A one-dimensional mixture of three Bose gases and one Fermi gas with contact repulsion

Spinless particles fill an infinite line, with ħ = 1, total density 1 and pair potentials λc δ(x − x′). We bound the ground-state energy per particle, E, at λ = 0.05, 0.2, 0.5 and 5.

Species | Density | Mass | c with A | c with B | c with C | c with D
A (boson) | 0.1 | 1 | 8 | 4 | 6 | 4
B (boson) | 0.2 | 1 | 4 | 5 | 3 | 3
C (boson) | 0.5 | 1 | 6 | 3 | 8 | 2
D (fermion) | 0.2 | 1 | 4 | 3 | 2 | –

Bounds on E and e(γ) are rounded outwards (lower ones down, upper ones up). Gaps come from the printed numbers.

A Lieb–Liniger gas of density n, inverse mass μ and coupling g has the energy density μn³e(γ)/2, with γ = g/(μn). Here e rises from γ at weak coupling to π²/3, and is enclosed from its integral equation, at the unrounded γ. The lowest state of any symmetry is bosonic, so this is a lower bound for any set of species that share μ and g. Split H into such pieces, where the μ's of those that hold a species add to at most its 1/mass, and the g's of those that hold a pair to at most its λc. The pieces' energies add to a lower bound. Like fermions never meet, so their coupling counts as ∞.

λ | Piece | n | μ | g | γ | e(γ) ≥ | Energy
0.05 | ABCD | 1 | 0.24 | 0.1 | 0.417 | 0.3136 | 0.03763
0.05 | ABC | 0.8 | 0.17 | 0.05 | 0.368 | 0.2817 | 0.01226
0.05 | ABD | 0.5 | 0.074 | 0.05 | 1.35 | 0.8000 | 0.00370
0.05 | AC | 0.6 | 0.39 | 0.15 | 0.641 | 0.4494 | 0.01893
0.05 | AD | 0.3 | 0.031 | 0.05 | 5.38 | 1.828 | 0.00077
0.05 | B | 0.2 | 0.516 | 0.05 | 0.484 | 0.3564 | 0.00074
0.05 | C | 0.5 | 0.2 | 0.1 | 1.00 | 0.6391 | 0.00799
0.05 | D | 0.2 | 0.655 | ∞ | ∞ | 3.289 | 0.00862
So E ≥ 0.0906.
0.2 | ABCD | 1 | 0.37 | 0.4 | 1.08 | 0.6782 | 0.1255
0.2 | ABC | 0.8 | 0.15 | 0.2 | 1.67 | 0.9283 | 0.0356
0.2 | ABD | 0.5 | 0.15 | 0.2 | 2.67 | 1.260 | 0.0118
0.2 | AC | 0.6 | 0.3 | 0.6 | 3.33 | 1.435 | 0.0465
0.2 | AD | 0.3 | 0.03 | 0.2 | 22.2 | 2.773 | 0.0011
0.2 | B | 0.2 | 0.33 | 0.2 | 3.03 | 1.359 | 0.0018
0.2 | C | 0.5 | 0.18 | 0.4 | 4.44 | 1.671 | 0.0188
0.2 | D | 0.2 | 0.45 | ∞ | ∞ | 3.289 | 0.0059
So E ≥ 0.247.
0.5 | ABCD | 1 | 0.46 | 1 | 2.17 | 1.1091 | 0.25509
0.5 | ABC | 0.8 | 0.17 | 0.5 | 3.68 | 1.5153 | 0.06595
0.5 | ABD | 0.5 | 0.12 | 0.33 | 5.50 | 1.8474 | 0.01386
0.5 | AC | 0.6 | 0.25 | 1.5 | 10.0 | 2.3107 | 0.06239
0.5 | BD | 0.4 | 0.12 | 0.166 | 3.46 | 1.4656 | 0.00563
0.5 | B | 0.2 | 0.13 | 0.504 | 19.4 | 2.7089 | 0.00141
0.5 | C | 0.5 | 0.12 | 1 | 16.7 | 2.6308 | 0.01973
0.5 | D | 0.2 | 0.3 | ∞ | ∞ | 3.2898 | 0.00395
So E ≥ 0.428. Unused coupling: AA 0.67, AB 0.17, AD 0.67, BD 0.004.
5 | ABCD | 1 | 0.96 | 10 | 10.4 | 2.339 | 1.1227
5 | ABC | 0.8 | 0.04 | 5 | 156 | 3.207 | 0.0328
5 | D | 0.2 | 0.04 | ∞ | ∞ | 3.289 | 0.0005
So E ≥ 1.156. Unused coupling: AA 25, AB 5, AC 15, AD 10, BB 10, BD 5, CC 25.

From above, a group of species shares one Lieb–Liniger wavefunction, with μ averaged over its particles and g over its pairs. Groups that overlap are independent, and add the mean field λc n n′ for each two of their species. Separate domains divide the line; n is then the density inside one, and its energy is weighted by its share.

λ | Group | Domain (share) | n | μ | g | γ | e(γ) ≤ | Energy
0.05 | AC | 1 (1) | 0.6 | 1 | 67/180 | 0.620 | 0.4377 | 0.04727
0.05 | B | 1 (1) | 0.2 | 1 | 0.25 | 1.25 | 0.7559 | 0.00302
0.05 | D | 1 (1) | 0.2 | 1 | ∞ | ∞ | 3.290 | 0.01316
Mean field adds 0.03900, so E ≤ 0.1025.
0.2 | ABC | 1 (1) | 0.8 | 1 | 1.1375 | 1.42 | 0.8301 | 0.2125
0.2 | D | 1 (1) | 0.2 | 1 | ∞ | ∞ | 3.290 | 0.0132
Mean field adds 0.0800, so E ≤ 0.306.
0.5 | AB | 1 (0.3) | 1 | 1 | 22/9 | 2.44 | 1.196 | 0.1794
0.5 | C | 2 (0.7) | 5/7 | 1 | 4 | 5.60 | 1.863 | 0.2376
0.5 | D | 2 (0.7) | 2/7 | 1 | ∞ | ∞ | 3.290 | 0.0269
Mean field adds 0.1429, so E ≤ 0.587.
5 | ABC | 1 (0.79) | 80/79 | 1 | 455/16 | 28.1 | 2.870 | 1.1772
5 | D | 2 (0.21) | 20/21 | 1 | ∞ | ∞ | 3.290 | 0.2984
So E ≤ 1.476.

Method | λ = 0.05 | λ = 0.2 | λ = 0.5 | λ = 5
E ≥, pieces of one species (0.03 s per λ) | 0.0505 | 0.109 | 0.158 | 0.223
E ≥, pieces of up to two species (0.1 s) | 0.0776 | 0.200 | 0.322 | 0.555
E ≥, pieces of up to three species (0.2 s) | 0.0889 | 0.238 | 0.403 | 0.895
E ≥, pieces of up to four species (0.2 s) | 0.0906 | 0.247 | 0.428 | 1.156
E ≤, all independent | 0.1046 | 0.326 | 0.699 | 5.624
E ≤, one group | 1.6450 | 1.645 | 1.645 | 1.645
E ≤, all apart | 0.2324 | 0.538 | 0.858 | 1.505
E ≤, best grouping | 0.1025 | 0.306 | 0.587 | 1.476
best gap/upper bound | 12% | 19% | 27% | 22%